Bose–Hubbard model on the sawtooth chain at filling 2/3

Each site of the infinite sawtooth chain (a base chain of A sites, with a tip B joined to both ends of each base bond) holds any number of bosons, n = b†b. An A site (1/2 of all) has 2 tip bonds and 2 base bonds, and a B site has 2 tip bonds.
H = −Σ_tip K_ij − 2 Σ_base K_ij + Σ u_i, with K_ij = b_i†b_j + h.c. and u = 15n(n − 1).
Bound e, the lowest energy per site at mean density ⟨n⟩ = 2/3.

Bounds and percentage ranges are rounded outwards (lower ends down, upper ends up). Gaps and other percentages come from the printed numbers.

Anderson's bound writes H as a sum of overlapping cluster Hamiltonians h, each at least its lowest level. A chemical potential handles the density: replacing u by v = u − 1.7n shifts e by −17/15. Each h conserves N = Σ n, so small N can be diagonalized (levels at or near the minimum are rounded down, to certified floors). For the tail of large N, h is bounded by a sum of one-site floors, since ±K_ij ≤ n_i + n_j.
A tip bond, from A to B, has h = −K₁₂ + (1/6)v₁ + ½v₂. On |0, 2⟩, |1, 1⟩, |2, 0⟩ it is [13.3, −√2, 0; −√2, −17/15, −√2; 0, −√2, 133/30]. For N = 0…2 the lowest levels are 0, −1.6061, −1.599. For whole n the floor is 2.5n² − (227/60)n ≥ 5n − 227/30 on A and 7.5n² − 9.35n ≥ 5n − 6.85 on B, so h ≥ 5N − 173/12, which is at least 0.5833 from N = 3 on.
A base bond has h = −2K₁₂ + (1/3)(v₁ + v₂). On |1, 1⟩, |2, 0⟩ (symmetrized) it is [−17/15, −4; −4, 133/15]. For N = 0…2 the lowest levels are 0, −2.5667, −2.536. For whole n the floor is 5n² − (227/30)n ≥ 8n − 167/15 on each end, so h ≥ 8N − 334/15, which is at least 1.7333 from N = 3 on.
So e ≥ 17/15 − 1.6061 + 1/2 × (−2.5667) ≥ −1.757.

For the star of bonds around an A site, let h be 0.69u − 0.59n at the centre, plus the mean of u − 0.82n − 2K over its 2 tip neighbours, plus the mean of 0.31u − 0.23n − 2K over its 2 base neighbours. For N = 0…6 the lowest levels are 0, −2.438, −3.453, −3.9517, −3.9527, −3.048, 0.93. For whole n the floor is 10.35n² − 14.94n ≥ 4n − 8.59 on the centre, 7.5n² − 8.91n ≥ 4n − 5.41 on each of 2 tips and 2.325n² − 3.44n ≥ 4n − 5.58 on each of 2 tips, so h ≥ 4N − 30.57, which is at least −2.57 from N = 7 on. The stars add up to H with u replaced by u − 0.82n, so e ≥ 41/75 + 1/2 × (−3.9527) ≥ −1.430.

Trial states bound e from above. The best Gutzwiller product of one-site states that was found has probabilities P(0), P(1), … ≈ 0.377, 0.609, 0.014, <0.001, … with |⟨b⟩| = 0.61 on A, and 0.306, 0.692, 0.002, <0.001, … with |⟨b⟩| = 0.52 on B. From its unrounded amplitudes, on-site energy 0.252 and hopping −1.383 give e ≤ −1.131. Products of clusters of 2 and 1 sites, holding 1/2 of the base bonds, give −1.167. Matrix-product states of bond dimension 2, 4, 8 and 12 give −1.288, −1.310, −1.315 and −1.316.

In the table, a cluster's bonds first have equal weights within a class, each with its share of its ends. Then each u, n and bond gets its own weight. The chemical potential is optimized for every entry. Sectors up to the listed N (lower for a row's smaller clusters) are certified one by one, on symmetric states, which hold the lowest level by Perron–Frobenius. A double star is a bond and every bond that touches it. A star's rim is the bonds among its tips. 'With all neighbours' adds every adjacent site, and all bonds among them. A ball of radius 2 has the sites within two steps of one, and their bonds. Gaps from the reweighted bounds to −1.316 are relative to T = 1.58, the size of the hopping energy in the matrix-product state.
clusters | sites | N ≤ | states in the largest sector | e ≥ (equal) | e ≥ (reweighted) | gap | seconds
bonds | 2, 2 | 24 | 25 | −1.753 | −1.747 | 27% | 0.2
triangles | 3 | 5 | 12 | −1.700 | −1.700 | 24% | 0.05
stars | 5, 3 | 8 | 175 | −1.504 | −1.430 | 7.2% | 0.3
stars with their rims | 5, 3 | 8 | 255 | −1.532 | −1.427 | 7.0% | 0.3
double stars | 5, 7 | 10 | 4032 | −1.423 | −1.380 | 4.1% | 2
triangles with all neighbours | 7 | 10 | 4032 | −1.404 | −1.379 | 4.0% | 0.7
bonds with all neighbours | 5, 7 | 10 | 4032 | −1.434 | −1.379 | 4.0% | 1
balls of radius 2 | 9, 7 | 13 | 101850 | −1.399 | −1.363 | 3.0% | 29

Once averaged over the lattice's symmetries, a state has the same ⟨n⟩, ⟨u⟩ and ⟨K⟩ throughout each class, and reweighting exploits that. The optimum of the equally weighted balls of radius 2 has these uncertified averages (leaving out a cluster whose bonds' best weights are nearly 0, where any missing share lies):
part | averages | its best share of the class's u or K
α: 1 A site of degree 4 | ⟨n⟩ = 0.63, ⟨u⟩ = 0.44 | 0.40
β: 2 B sites of degree 2 | ⟨n⟩ = 0.70, ⟨u⟩ = 0.08 | 0.71
γ: 2 A sites of degree 4 | ⟨n⟩ = 0.64, ⟨u⟩ = 0.46 | 0.51
δ: 2 B sites of degree 2 | ⟨n⟩ = 0.68, ⟨u⟩ = 0.08 | 0.28
ε: 2 A sites of degree 2 | ⟨n⟩ = 0.66, ⟨u⟩ = 0.49 | 0.07
2 tip bonds α–β | ⟨K⟩ = 0.76 | 0.45
2 base bonds α–γ | ⟨K⟩ = 0.82 | 0.73
2 tip bonds β–γ | ⟨K⟩ = 0.74 | 0.26
2 tip bonds γ–δ | ⟨K⟩ = 0.78 | 0.28
2 base bonds γ–ε | ⟨K⟩ = 0.94 | 0.25
2 tip bonds δ–ε | ⟨K⟩ = 0.86 | <0.01
After reweighting, ⟨u⟩ = 0.47 on A sites, ⟨u⟩ = 0.08 on B sites, ⟨K⟩ = 0.76 to 0.77 on tip bonds and ⟨K⟩ = 0.87 on base bonds. Leaving the weights of n, of u or of the bonds unoptimized gives −1.375, −1.386 or −1.398. With all weights free, also making equivalent sites agree on every P(n) up to n = 4 adds nothing visible. Thus −1.363 ≤ e ≤ −1.316, and the Gutzwiller bound is too high by 11% to 15% of T.

With the hopping scaled by s, using reweighted triangles with all neighbours:
s | e ≥ | Gutzwiller e ≤ | its largest |⟨b⟩|
1/4 | −0.293 | −0.240 | 0.52
1/2 | −0.620 | −0.506 | 0.55
3/4 | −0.983 | −0.803 | 0.58
5/4 | −1.808 | −1.495 | 0.64
3/2 | −2.270 | −1.894 | 0.68
2 | −3.282 | −2.799 | 0.73
As e is concave in s, the true hopping energy at s = 1 is at least (−2.27 + 1.316)/0.5 = −1.908 and at most (−1.316 + 0.62)/0.5 = −1.392.